Rydberg blockade on a 24-site patch of the honeycomb lattice, at detuning Δ = 1.5

24 atoms sit on a triangular grid of spacing 1 (dots are empty):
 .   .   1   2   .   .
   3   4   .   5   6
 7   .   8   9   .  10
  11  12   .  13  14
15   .  16  17   .  18
   .  19   .  20   .
 .   .  21  22   .   .
   .  23   .  24   .
A radius of 2.3 blockades 94 pairs. No such pair may be doubly excited. In units of half the Rabi frequency, H = −Σ σˣᵢ − Δk on the allowed configurations, where k counts excited atoms and Δ = 1.5. Bound the lowest energy E₀.

Bounds, including those on Hψ/ψ, ⟨k⟩ and the cliques' levels, are rounded outwards (lower ones down, upper ones up). Widths come from the printed bounds.

Keeping the blockade only inside the cliques {1,2,4,5,8,9}, {3,7}, {6,10}, {11,12,15,16,19}, {13,14,17,18,20}, {21,22,23,24} enlarges the space, which can only lower the energy. Each clique is then a superatom whose drive grows as √size, with lowest level −(1.5 + √(2.25 + 4×6))/2 > −3.312, −(1.5 + √(2.25 + 4×5))/2 > −3.109, −(1.5 + √(2.25 + 4×4))/2 > −2.887 and −(1.5 + √(2.25 + 4×2))/2 > −2.351, so E₀ ≥ −3.312 − 2×3.109 − 2.887 − 2×2.351 = −17.119.

Off-diagonal elements are ≤ 0, so E₀ ≥ min Hψ/ψ for any ψ > 0 (Barta). The N(k) configurations with k excitations leave at most F(k) atoms free to be excited. Take ψ = 0.72ᵏ. Then Hψ/ψ (last column) is lowest for an excited set that leaves the most free:
k | N | such a set | its free atoms | F | −k/0.72 − 1.5k − 0.72F ≥
0 | 1 | {} | {1…24} | 24 | −17.28
1 | 24 | {23} | {1…18,20} | 19 | −16.57
2 | 182 | {3,15} | {2,5,6,9,10,13,14,17,18,20…24} | 14 | −15.86
3 | 530 | {1,6,18} | {7,11,12,15,16,19,21,22,23,24} | 10 | −15.87
4 | 557 | {1,6,7,18} | {16,19,21,22,23,24} | 6 | −15.88
5 | 164 | {1,6,7,16,18} | {23,24} | 2 | −15.89
6 | 6 | {1,6,7,16,18,23} | {} | 0 | −17.34
So this ψ gives E₀ ≥ −17.34. From above, ψ = 0.7ᵏ weights the rows by N×0.49ᵏ ≈ 1, 11.8, 43.7, 62.4, 32.1, 4.63, 0.0830. The unrounded weights give ⟨k⟩ ≥ 2.8162, so E₀ ≤ −(1.5 + 2/0.7)⟨k⟩ ≤ −12.27.

Now let ψ be any function of k. Barta gives E₀ ≥ −15.96 if every ratio r(k) = ψ(k+1)/ψ(k) has F(k)r(k) ≤ 15.96 − 1.5k − k/r(k−1). Rounding each down:
  r(0) = 15.96/24 → 0.665
  r(1) = (15.96 − 1.5 − 1/0.665)/19 → 0.6819
  r(2) = (15.96 − 3 − 2/0.6819)/14 → 0.7162
  r(3) = (15.96 − 4.5 − 3/0.7162)/10 → 0.7271
  r(4) = (15.96 − 6 − 4/0.7271)/6 → 0.7431
  r(5) = (15.96 − 7.5 − 5/0.7431)/2 → 0.8657
and finally 15.96 − 9 − 6/0.8657 ≈ 0.029 ≥ 0. This is a tridiagonal eigenproblem with squared off-diagonals (k+1)F(k) = 24, 38, 42, 40, 30, 12. Rayleigh's upper bound replaces F(k) by its mean (k+1)N(k+1)/N(k), giving 24, 2²×182/24 ≈ 30.3, 3²×530/182 ≈ 26.2, 4²×557/530 ≈ 16.8, 5²×164/557 ≈ 7.36, 6²×6/164 ≈ 1.32.

Or each excited atom brings its own factor:
atoms | neighbours | factor | true occupation ≈
23, 24 | 23: {19,21,22,24} | 0.9 | 0.30
15, 18 | 15: {7,11,12,16,19} | 1.1 | 0.35
1, 2 | 1: {2,3,4,5,8,9} | 0.97 | 0.27
3, 6 | 3: {1,4,7,8,11,12} | 1.02 | 0.31
7, 10 | 7: {3,4,8,11,12,15} | 0.9 | 0.22
21, 22 | 21: {16,17,19,20,22,23,24} | 0.53 | 0.04
11, 14 | 11: {3,4,7,8,12,15,16,19} | 0.29 | 0.03
4, 5 | 4: {1,2,3,5,7,8,9,11,12} | 0.28 | 0.03
19, 20 | 19: {11,12,15,16,17,20,21,22,23} | 0.64 | 0.08
12, 13 | 12: {3,4,7,8,9,11,13,15,16,17,19} | 0.29 | 0.02
16, 17 | 16: {8,9,11,12,13,15,17,19,20,21,22} | 0.64 | 0.14
8, 9 | 8: {1…5,7,9,11,12,13,16,17} | 0.28 | 0.02
Of the 1464 configurations, none is worse than the first of these three:
  {8,14,15,21} excited, none free: −6 − 1/0.28 − 1/0.29 − 1/1.1 − 1/0.53 ≥ −15.816
  {4,13,15,21} excited, none free: −6 − 1/0.28 − 1/0.29 − 1/1.1 − 1/0.53 ≥ −15.816
  {4,14,15,21} excited, none free: −6 − 1/0.28 − 1/0.29 − 1/1.1 − 1/0.53 ≥ −15.816
So E₀ ≥ −15.816, against −17.34 with one factor.

Barta's and Rayleigh's bounds, each optimized separately, with parameters counted after symmetry and widths relative to the 4.1551 that driving provably gains below −9:
  ψ(k), from the two tridiagonal eigenvalues (6 parameters): [−15.9583, −12.3942], 86%
  a factor per excited atom (12 parameters): [−15.7081, −12.8841], 68%
  × a function of k (17 parameters): [−14.6228, −12.9339], 41%
  × a factor per free atom (29 parameters, 0.1 s): [−13.6124, −13.1050], 12%
  × pair factors at distance 2 in the blockade graph (71 parameters, 0.8 s): [−13.4492, −13.1203], 7.9%
  eigenvector (all 1464 configurations): [−13.1552, −13.1551]

Eigenvectors also give E₀ ≥ −12.3039 at Δ = 1.25 and −14.1134 at 1.75. By concavity in Δ, the ground state's ⟨k⟩ lies between 4(13.1551 − 12.3039) = 3.4048 and 4(14.1134 − 13.1551) = 3.8332.